Band minimum with Rashba spin–orbit coupling, in a rectangular lattice with plane group p2gg

A spin-½ particle in the infinite plane has H = p² + 1.5 p₁σy − 1.5 p₂σx + V, where p₁ and p₂ are the components of −i∇ along ∇x and across it (on the side of ∇y), and

V = −C₁ + 0.6 C₂ + 0.8 C₃
C₁ = cos x cos y
C₂ = cos 2x
C₃ = sin x sin 2y

The coordinates are the phases bᵢ·r of the cell's reciprocal basis, so ∇² = ∂x² + 0.75∂y², with energies in units of ħ²b₁²/2m. Reciprocal vectors G = (h, j) have integer entries, and |G|² = h² + 0.75j². Bound its least energy E₁ over all Bloch vectors.

Bounds are rounded outwards (lower ones down, upper ones up), and squared distances are rounded up. Percentages come from the printed numbers.

Term by term V ≥ −(1×1 + 0.6×1 + 0.8×1) = −2.4, and subdividing the cell proves V ≥ v = −1.49. First bound E₀, the least energy of p² + V, whose eigenfunction is positive and so fully symmetric.

function | t = p² | mean square
f₁ = 1 | 0 | 1
f₂ = cos x cos y | 1.75 | 1/4
f₃ = cos 2y | 3 | 1/2
f₄ = cos 2x | 4 | 1/2
f₅ = sin x sin 2y | 4 | 1/4
f₆ = sin 2x sin y | 4.75 | 1/4
f₇ = cos 2x cos 2y | 7 | 1/4
f₈ = cos 3x cos y | 9.75 | 1/4
f₉ = sin 2x sin 3y | 10.75 | 1/4

C₁f₁ = f₂
C₂f₁ = f₄
C₃f₁ = f₅
Vf₁ = −f₂ + 0.6 f₄ + 0.8 f₅
C₁f₂ = (1/4) f₁ + (1/4) f₃ + (1/4) f₄ + (1/4) f₇
C₂f₂ = (1/2) f₂ + (1/2) f₈
C₃f₂ = (1/4) f₆ + (1/4) f₉
Vf₂ = −0.25 f₁ + 0.3 f₂ − 0.25 f₃ − 0.25 f₄ + 0.2 f₆ − 0.25 f₇ + 0.3 f₈ + 0.2 f₉

Orthogonal to f₁ and f₂, p² + V ≥ t + v ≥ 3 − 1.49 = 1.51. So E = −0.219 is a lower bound if the Schur complement of p² + V − E on f₁ and f₂ is nonnegative. Each other function lowers that by at most the product of its couplings over t + v − E, which leaves [[a, b], [b, c]], with
a = 0.219 − 0.34/2.729 ≥ 0.0944
c = 0.56725 − 0.03125/1.729 − 0.03125/2.729 − 0.01/3.479 − 0.015625/5.729 − 0.0225/8.479 − 0.01/9.479 ≥ 0.5284
|b| = |−0.25 + 0.075/2.729| ≤ 0.2226
As a > 0 and ac ≥ b², E₀ ≥ −0.219. From above, f₁ + u f₂ has energy (−0.5 u + 0.5125 u²)/(1 + 0.25 u²), and u = 0.46 gives E₀ ≤ −0.115. More functions give −0.1916 ≤ E₀ ≤ −0.1915.

Without V the least energy is min [p² − 1.5 |p|] = −0.5625, so E₁ ≥ −2.053. Multiplying the minimizing spinor plane wave by that eigenfunction gives E₁ ≤ E₀ − 0.5625 ≤ −0.754. Completing squares, H = (p₁ + 0.75σy)² + (p₂ − 0.75σx)² − 1.125 + V. A gauge field, even a matrix one, can't bring the kinetic energy below that of the spinor's modulus, so this diamagnetic inequality gives E₁ ≥ E₀ − 1.125 ≥ −1.317. Or give a share s of p² to the spin terms and the rest to V, and add the two parts' least energies. These rows include the best of s = 0.1, 0.2, …, 0.9:

s | spin part ≥ | lattice part ≥ | E₁ ≥
0.5 | −1.125 | −0.328 | −1.453
0.7 | −0.804 | −0.462 | −1.266
0.9 | −0.625 | −0.804 | −1.429

V's symmetries, with the spin turned to match, and time reversal leave 1/4 of the zone, a quadrilateral with corners Γ = (0, 0), Y = (0, 1/2), X = (1/2, 0) and S = (1/2, 1/2). Keep 142 spinor waves, and use H ≥ p² − 1.5 |p| − 1.49 on the rest, with |p| ≥ |G| − max |k|, in a Schur complement at energy 0.5, to get a lower matrix. Cut the domain into cells, and let μ be the lower matrix's least eigenvalue at k, which is at most the lowest band there. For any point c, μ − |k − c|² is concave in k, so its least value at the corners bounds the whole cell. With rounded entries, eight triangles give E₁ ≥ −0.917:

corners | μ there | c | squared distance to c | least difference
Γ, (0, 1/4), (1/8, 1/8) | −0.903, −0.900, −0.907 | (0.04, 0.12) | 0.013, 0.015, 0.008 | −0.916
Γ, (1/4, 0), (1/8, 1/8) | −0.903, −0.897, −0.907 | (0.11, 0.02) | 0.013, 0.020, 0.009 | −0.917
(0, 1/4), Y, (1/4, 1/4) | −0.900, −0.845, −0.890 | (0.1, 0.25) | 0.010, 0.057, 0.023 | −0.913
(1/8, 1/8), (0, 1/4), (1/4, 1/4) | −0.907, −0.900, −0.890 | (0.1, 0.21) | 0.007, 0.012, 0.024 | −0.914
(1/8, 1/8), (1/4, 0), (1/4, 1/4) | −0.907, −0.897, −0.890 | (0.18, 0.11) | 0.004, 0.014, 0.020 | −0.911
(1/4, 0), X, (1/4, 1/4) | −0.897, −0.826, −0.890 | (0.25, 0.11) | 0.010, 0.072, 0.015 | −0.907
(1/4, 1/4), Y, S | −0.890, −0.845, −0.827 | (0.23, 0.4) | 0.018, 0.061, 0.081 | −0.908
(1/4, 1/4), X, S | −0.890, −0.826, −0.827 | (0.34, 0.25) | 0.009, 0.073, 0.073 | −0.900

Ritz's value at (0, 7/64), found by the bisection below, gives E₁ ≤ −0.908377. The slack is the distance to the best upper bound, as a share of E₀ − E₁ ≈ 0.717. Now bisect the worst cell repeatedly, each half keeping its parent's bound if that is better. Here the corner values and distances aren't rounded.

method | E₁ ≥ | slack | time
diamagnetic | −1.317 | 57% | –
sharing, s = 0.7 | −1.266 | 50% | –
two triangles | −0.978 | 9.7% | 45 ms
eight triangles | −0.9157 | 1.0% | 0.2 s
30 triangles | −0.90924 | 0.12% | 0.97 s
120 triangles | −0.908451 | 0.010% | 3.7 s

So −0.908451 ≤ E₁ ≤ −0.908377. At Γ the band is at least −0.9027, so the minimum isn't there. The spin terms gain between 1.27 and 1.28 times what they do without V. At other couplings:

spin–orbit terms times | E₀ − E₁ | without V | a near-best k
0.5 | [0.169, 0.170] | 0.141 | (0, 0.46)
1 | [0.716, 0.717] | 0.563 | (0, 0.11)
1.5 | [1.493, 1.494] | 1.266 | (0, 0.34)